Entropy of a four-state model with exclusions up to second neighbours on the square lattice

Each site of the infinite square lattice is in one of the states a, b, c, d. Nearest neighbours may not form the pair cd, and diagonal neighbours may not form the pair ad, in either order. All allowed configurations have weight 1. Bound κ = lim Z^(1/N), where Z sums these weights on a rectangle of N sites with free boundaries. The entropy per site is ln κ.

Bounds are rounded outwards (lower ones down, upper ones up). Gaps and percentages come from the printed numbers.

Let λₙ and μₙ be the growth factors of Z per row on an open strip and on a cylinder, with rows of n sites. Building Z column by column instead uses a matrix S that is symmetric, because the weights are mirror symmetric. Rayleigh's principle for S, with half of a strip as trial vector, gives κ^(n−m) ≥ λₙ/λₘ for odd m < n, and tr Sⁿ gives κⁿ ≤ μₙ for even n (Calkin–Wilf).

Each growth factor is the top eigenvalue of a transfer matrix T. Rows equivalent under spatial symmetry form one class, as do those joined by a slash, which continue alike. Entry (i, j) sums the weights of all rows of class j that can follow one of class i. Rows that are forbidden, or that nothing can follow, are left out.

Strip of 1, on a/b, c, d: T = [2 1 1; 2 1 0; 2 0 1] has the characteristic factor x² − 3x − 2, so λ₁ = (3 + √17)/2 ≈ 3.5616.
Strip of 2, on aa/cc, ab/ac/bc, ad, bb, bd, dd: T = [2 6 0 1 0 0; 2 6 1 1 1 0; 0 3 1 1 1 0; 2 6 2 1 2 1; 0 3 1 1 2 1; 0 0 0 1 2 1] maps (30, 34, 18, 39, 21, 9) to (303, 342, 180, 390, 210, 90), so 180/18 ≤ λ₂ ≤ 303/30. Numerically, λ₂ ≈ 10.050. Closing it changes nothing, so μ₂ = λ₂.
Strip of 3, on aaa/aab/aac/ccc, aad, aba/abb/aca/acb/bcb, abc/acc/bcc, abd, ada/adb, add, bab/bac/cac/cbc, bad/cad, bbb, bbc, bbd, bdb, bdd, cbd, dad, dbd, ddd: T = [6 0 7 6 0 0 0 5 0 1 2 0 0 0 0 0 0 0; 0 0 7 3 0 0 0 0 0 1 1 0 0 0 0 0 0 0; 6 2 7 6 2 0 0 5 4 1 2 2 0 0 2 1 1 0; 6 1 7 6 1 0 0 5 2 1 2 1 0 0 1 0 0 0; 0 0 7 3 2 0 0 0 0 1 1 2 0 0 1 0 1 0; 0 0 0 0 0 0 0 5 4 1 2 2 0 0 2 1 1 0; 0 0 0 0 0 0 0 0 0 1 1 2 0 0 1 0 1 0; 6 0 7 6 0 3 0 5 0 1 2 0 1 0 0 0 0 0; 0 0 7 3 0 3 0 0 0 1 1 0 1 0 0 0 0 0; 6 2 7 6 2 3 2 5 4 1 2 2 1 2 2 1 1 1; 6 1 7 6 1 3 1 5 2 1 2 1 1 1 1 0 0 0; 0 0 7 3 2 3 2 0 0 1 1 2 1 2 1 0 1 1; 0 0 0 0 0 0 0 5 4 1 2 2 1 2 2 1 1 1; 0 0 0 0 0 0 0 0 0 1 1 2 1 2 1 0 1 1; 0 0 7 3 1 3 1 0 0 1 1 1 1 1 1 0 0 0; 0 0 7 0 0 3 0 0 0 1 0 0 1 0 0 0 0 0; 0 0 7 0 2 3 2 0 0 1 0 2 1 2 0 0 1 1; 0 0 0 0 0 0 0 0 0 1 0 2 1 2 0 0 1 1] maps (35, 17, 45, 40, 21, 17, 6, 38, 19, 48, 42, 25, 18, 7, 22, 14, 19, 5) to (1087, 525, 1366, 1210, 658, 525, 181, 1156, 594, 1466, 1292, 758, 562, 218, 675, 432, 574, 154), so 181/6 ≤ λ₃ ≤ 658/21. Numerically, λ₃ ≈ 30.556.
Cylinder of 3, on aaa/aab/aac/ccc, aad, abb/abc/acc/bcc, abd, add, bbb, bbc, bbd, bdd, ddd: T = [8 0 15 0 0 1 3 0 0 0; 0 0 5 0 0 1 2 0 0 0; 8 1 15 2 0 1 3 1 0 0; 0 0 5 1 0 1 2 1 0 0; 0 0 0 0 0 1 1 1 0 0; 8 3 15 6 3 1 3 3 3 1; 8 2 15 4 1 1 3 2 1 0; 0 0 5 2 1 1 2 3 3 1; 0 0 0 0 0 1 1 3 3 1; 0 0 0 0 0 1 0 3 3 1] maps (20, 6, 21, 7, 2, 24, 23, 8, 3, 2) to (568, 175, 596, 190, 55, 669, 629, 226, 82, 59), so 190/7 ≤ μ₃ ≤ 59/2. Numerically, μ₃ ≈ 28.212.

Each eigenvalue lies between a Rayleigh quotient and the largest ratio (Tv)ᵢ/vᵢ of a positive vector (Collatz–Wielandt), and what follows uses those enclosures unrounded, or the exact values. The table takes the best m, and gives the least gap so far in ln κ over the entropy, Δ ≈ 1.11 per site. The time at n = 5 includes finding μ₅.
n | m | κ ≥ | κ ≤ | gap/Δ | time
2 | 1 | 2.8217 | 3.1702 | 10% | <0.01 s
3 | 1 | 2.9290 | – | 7.1% | <0.01 s
4 | 3 | 3.0368 | 3.0500 | 0.39% | <0.01 s
5 | 3 | 3.0411 | – | 0.26% | 0.01 s
6 | 5 | 3.04614 | 3.04686 | 0.021% | 0.06 s
7 | 5 | 3.04636 | – | 0.015% | 0.06 s
8 | 7 | 3.046656 | 3.046702 | 0.0014% | 1 s
9 | 7 | 3.046669 | – | 0.00098% | 2 s

Parity matters here: μ₃^(1/3) = 3.0442 is below κ. In ln κ, the row n = 4 lies 0.29% of Δ below the best lower bound and 0.097% above the best upper one, whereas the naive λ₄^(1/4) = 3.104 lies 1.7% above the upper.

Altogether 3.046669 ≤ κ ≤ 3.046702, so 1.114048 ≤ ln κ ≤ 1.114060. Averaging each interaction independently, like Pauling, gives κ ≈ 4 × (7/8)² × 49/64 = 2.3447, whose logarithm lies 24% of Δ below the lower bound.